Bazley's bounds for two particles in a two-dimensional trap, with Rydberg-dressed repulsion

Two particles in ℝ² have H = ½(p₁² + p₂² + r₁² + r₂²) + V in oscillator units, with V = 2000/(64 + r⁶) at distance r. E is the lowest level with relative angular momentum 4 (as for bosons) and an unexcited centre of mass.

Bounds are rounded outwards (lower ones down, upper ones up). Gaps come from the printed numbers.

Write the state as f(r) times the free r⁴ exp(−r²/4). On f, H = 6 + K + V, and means ⟨…⟩ have the weight r⁹ exp(−r²/2). Here Krᵏ = k rᵏ − k(k + 8) rᵏ⁻², so Kr² = −20 + 2r². ⟨Krᵏ⟩ = 0 gives ⟨r²⟩ = 10, ⟨r⁴⟩ = 120, ⟨r⁶⟩ = 1680, ⟨r⁸⟩ = 26880 and ⟨r¹⁰⟩ = 483840.

K has eigenfunctions f₀ = 1 and f₁ = 1 − (1/10)r², at 0 and 2, and ⟨f₁²⟩ = ⟨1 − (1/5)r² + (1/100)r⁴⟩ = 1 − 2 + 6/5 = 1/5. If P projects on the first n, Schwarz's inequality gives Bazley's V ≥ P(PV⁻¹P)⁻¹P. K plus this smaller operator is an n × n matrix with all other levels untouched, so its levels are lower bounds. V⁻¹ = (64 + r⁶)/2000 needs
⟨f₀|64 + r⁶|f₀⟩ = ⟨64 + r⁶⟩ = 64 + 1680 = 1744
⟨f₀|64 + r⁶|f₁⟩ = ⟨64 − (32/5)r² + r⁶ − (1/10)r⁸⟩ = 64 − 64 + 1680 − 2688 = −1008
⟨f₁|64 + r⁶|f₁⟩ = ⟨64 − (64/5)r² + (16/25)r⁴ + r⁶ − (1/5)r⁸ + (1/100)r¹⁰⟩ = 5776/5.
Normalized, V⁻¹ ≈ [[0.8720, −1.127], [−1.127, 2.888]], which is inverted before rounding.
n = 1 gives the level 2000/1744 ≈ 1.147 < 2, so E − 6 ≥ 1.146.
For n = 2, inverting and adding K gives [[2.31363, 0.90284], [0.90284, 2.69857]], with lowest eigenvalue 2.5061 − √(0.19247² + 0.90284²) ≈ 1.583 < 4, so E − 6 ≥ 1.582.

Rayleigh–Ritz in the same functions gives upper bounds. Here are the bounds on E − 6, with gaps relative to V's shift of this level, about 1.61.
n | lower | upper | gap
1 | 1.146 | 4.302 | 196%
2 | 1.582 | 1.664 | 5.1%
4 | 1.592 | 1.619 | 1.7%
8 | 1.61289 | 1.61341 | 0.032%
16 | 1.613239 | 1.613257 | 0.0011%
32 | 1.613254927 | 1.613255015 | 5.5×10⁻⁶%
Inner projections and Rayleigh–Ritz on 24 powers of r, odd ones included (0.31 s), give 1.613254993 ≤ E − 6 ≤ 1.613255006. Altogether 7.613254993 ≤ E ≤ 7.613255006.